Freezing one spin at a time: a lower bound for a C₁₄H₁₄ dianion with one hexagon in the Hubbard model

The neutral parent is C₁₄H₁₄, with the SMILES C=CC=CC(=C)c1ccc(C=C)cc1. Its 14 carbons, numbered in that order, have one π orbital each, and the 14 bonds are 1–2–3–4–5–6, 7–8–9–10–11–12, 13–14, 5–7, 7–14 and 10–13. The Hamiltonian is H = −t Σ hᵢⱼ + U Σ nᵢ↑nᵢ↓, where hᵢⱼ = Σσ (c†ᵢσ cⱼσ + h.c.) hops along a bond. Here t = 1 and U = 2, so energies are in units of t.

We bound E₀, the lowest energy of this finite lattice model with 16 π electrons, from below using only 14×14 matrices.

Bounds are rounded outwards (lower ones down, upper ones up), unless marked “about”. Gaps and percentages come from the printed numbers.

The Hückel levels are ±2.270, ±1.897, ±1.543, ±1.131, ±1, ±0.650 and ±0.410, so 16 free electrons close a shell below a gap of 0.240. Minimizing the one-body part and the interaction separately gives about −12.98. From above, the best determinant found, with Sᶻ = 1, gives −7.856 and a matrix-product state of bond dimension 200 gives E₀ ≤ −8.639, a correlation energy of 0.783.

Every multiplet has a state with eight electrons of each spin. Write H = H↑ + H↓, where H↑ has the up spins' one-body terms and half of the interaction. The down electrons don't move in H↑ (a Falicov–Kimball model), so its minimum is found by freezing them on eight atoms, raising those by 1, and filling the lowest eight levels. H↓ has the same minimum. There are 3,003 patterns, in 1,839 symmetry classes, and all were bounded in interval arithmetic in 0.2 s. These are the lowest eight and the highest two. A bond is cut if just one of its ends holds a frozen electron.

frozen on | equivalent patterns | bonds cut | moving electrons there | energy ≥
{2, 5, 7, 8, 9, 10, 11, 13} | 2 | 7 | 3.33 | −4.7610
{2, 5, 7, 8, 9, 11, 13, 14} | 1 | 8 | 3.35 | −4.7573
{2, 5, 7, 8, 9, 10, 12, 14} | 2 | 8 | 3.34 | −4.7473
{2, 5, 7, 8, 9, 10, 11, 14} | 2 | 7 | 3.34 | −4.7470
{2, 5, 7, 8, 10, 11, 12, 14} | 1 | 8 | 3.34 | −4.7469
{2, 5, 8, 9, 10, 11, 13, 14} | 1 | 8 | 3.35 | −4.7439
{2, 5, 8, 9, 10, 11, 12, 14} | 2 | 9 | 3.35 | −4.7417
{2, 5, 8, 9, 10, 12, 13, 14} | 1 | 9 | 3.36 | −4.7369
{1, 2, 3, 4, 6, 8, 9, 12} | 2 | 5 | 4.03 | −4.0658
{1, 2, 3, 4, 5, 6, 11, 12} | 1 | 2 | not unique | −3.9856

With {2, 5, 7, 8, 9, 10, 11, 13} frozen, the filled levels are −1.654, −1.355, −0.948, −0.724, −0.367, −0.269, 0 and 0.556, and the next is 1.256. Before rounding, the filled levels add up to the table's first energy, so E₀ ≥ 2×(−4.7610) = −9.5220. That closes 80% of the distance from −12.98 to the upper bound and leaves 113% of the correlation energy.

Nothing yet makes the frozen and the moving electrons share one density, as the two spins do at Sᶻ = 0 in any multiplet. Adding Σ wᵢ(nᵢ↑ − nᵢ↓) to H↑ and subtracting it from H↓ leaves H unchanged, and keeps the halves mirror images. A moving electron now pays wᵢ and a frozen one −wᵢ. The table gives mean densities per spin and atom for the pattern above, each rounded on its own, and tuned values of w, with w₁ = 0.

equivalent atoms | frozen | moving | trial state | w
1 | 0 | 0.84 | 0.58 | 0
2 | 1 | 0.37 | 0.55 | −0.09
3 | 0 | 0.77 | 0.59 | −0.06
4 | 0 | 0.76 | 0.58 | −0.07
5 | 1 | 0.40 | 0.57 | −0.1
6 | 0 | 0.86 | 0.68 | 0.04
7 | 1 | 0.43 | 0.57 | −0.11
8, 14 | 1/2 | 0.59 | 0.54 | −0.11
9, 13 | 1 | 0.41 | 0.54 | −0.1
10 | 1 | 0.51 | 0.57 | −0.1
11 | 1 | 0.32 | 0.57 | −0.08
12 | 0 | 0.75 | 0.59 | −0.02

lowest patterns now | bonds cut | filled levels' sum ≥ | Σw over the pattern | energy ≥
{1, 2, 4, 7, 9, 11, 12, 13} | 11 | −5.1228 | −0.57 | −4.5528
{3, 6, 7, 9, 10, 11, 12, 13} | 8 | −5.0815 | −0.53 | −4.5515
{3, 5, 6, 7, 9, 11, 12, 13} | 10 | −5.0803 | −0.53 | −4.5503
{1, 3, 4, 5, 6, 8, 10, 14} | 10 | −5.0574 | −0.51 | −4.5474
{3, 5, 6, 7, 9, 10, 12, 13} | 9 | −5.0954 | −0.55 | −4.5454
{3, 5, 6, 8, 10, 11, 12, 14} | 10 | −5.0821 | −0.54 | −4.5421

So E₀ ≥ 2×(−4.5528) = −9.1056, and the gap shrinks by 47%, to 60% of the correlation energy. For other U and electron numbers N the same steps give:

U | N | a lowest pattern at w = 0 | bonds cut | E₀ ≥ | with tuned w | E₀ ≤ (determinant)
−4 | 16 | {1, 3, 4, 6, 7, 9, 11, 13} | 13 | −40.855 | −40.669 | −38.119
0.5 | 16 | {2, 5, 7, 8, 9, 11, 13, 14} | 8 | −14.956 | −14.758 | −14.647
4 | 16 | {2, 5, 7, 8, 9, 10, 11, 13} | 7 | −3.454 | −2.889 | −0.152
8 | 16 | {2, 5, 7, 8, 9, 10, 11, 13} | 7 | 6.526 | 7.197 | 10.490
16 | 16 | {2, 3, 4, 5, 7, 8, 10, 14} | 7 | 23.816 | 24.412 | 27.550
2 | 14 | {2, 4, 6, 7, 9, 11, 13} | 14 | −12.458 | −12.458 | −10.868
2 | 18 | {2, 3, 5, 7, 8, 9, 10, 13, 14} | 5 | −5.852 | −5.119 | −3.947